Barta's bound for the Heisenberg model on a pair of 4-rings joined by one bond

For 8 spins 1/2, H = Σ Sᵢ·Sⱼ over 9 bonds: 1–2, 1–4, 1–5, 2–3, 3–4, 5–6, 5–8, 6–7, 7–8. Bound the lowest energy E with total Sᶻ = 0, and the step from E to the lowest energy with Sᶻ = 1.

Bounds are rounded outwards (lower ones down, upper ones up) unless marked “about”. Errors and the step's range come from the printed bounds.

Rotating the sublattice {1,3,6,8} by π about z (Marshall) makes every exchange element −1/2, so E ≥ min Hψ/ψ for any ψ > 0 on the 70 configurations with 4 spins down. By Lieb–Mattis the ground state has spin (4 − 4)/2 = 0, so E is its energy. If a counts antiparallel bonds, ψ = 1 has Hψ/ψ = 2.25 − a. As a is at most 9 and averages 9×2×4×4/(8×7) = 36/7, −6.75 ≤ E ≤ −2.892.

Take ψ = tᵃ with t = 1.38. Exchanging an antiparallel bond's spins adds −½t^(the change in a) to the diagonal energy. The worst configuration at each a:
a | configurations | down spins of the worst | Hψ/ψ
9 | 2 | {2,4,5,7} | −2.25 − ½(4t⁻² + 4t⁻³ + t⁻⁴) ≥ −4.200
8 | 2 | {1,3,5,7} | −1.75 − ½(4t⁻¹ + 4t⁻²) ≥ −4.250
7 | 8 | {2,4,5,6} | −1.25 − ½(t² + t + 3t⁻² + 2t⁻³) ≥ −4.061
6 | 8 | {1,3,5,6} | −0.75 − ½(t³ + t² + 2t⁻¹ + 2t⁻²) ≥ −4.266
5 | 28 | {1,2,4,7} | −0.25 − ½(t⁴ + 4) ≥ −4.064
4 | 20 | {1,2,5,6} | 0.25 − ½(2t³ + 2t²) ≥ −4.283
1 | 2 | {1,2,3,4} | 1.75 − ½(t⁴) ≥ −0.064
So E ≥ −4.283. Raising t worsens the row a = 4, and lowering it a = 8. Numerically, those values of a hold 4.6% and 16% of the true state's weight.

For comparison, H is the sum of the stars of 2 and 3 bonds around {1,3,6,8}, with the minima −(2 + 2)/4 and −(3 + 2)/4, so E ≥ −3×1 − 1.25 = −4.25.

The eigenvector certifies −4.08860 ≤ E ≤ −4.08859. Barta's and Rayleigh's bounds, each optimized, with parameters counted after symmetry and errors relative to that upper end:
  tᵃ (1 parameter): −4.258 (4.1%) and −3.910 (4.4%)
  a factor per bond (3 parameters): −4.205 (2.8%) and −3.936 (3.7%)
  + pairs at distance 2 (6 parameters): −4.141 (1.3%) and −4.08847 (0.0029%)
  + all pairs (7 parameters): −4.128 (0.96%) and −4.08855 (<0.001%)
Rayleigh's best t is about 1.528, and at its unrounded value Barta's bound is about −5.7.

With 3 spins down, such functions give [−3.35, −3.3041]. So by them alone the singlet–triplet gap lies between −3.35 + 4.08855 = 0.73855 and −3.3041 + 4.128 = 0.8239. That sector's eigenvector certifies [−3.30612, −3.30611], and the two eigenvectors narrow the difference to [0.78247, 0.78249].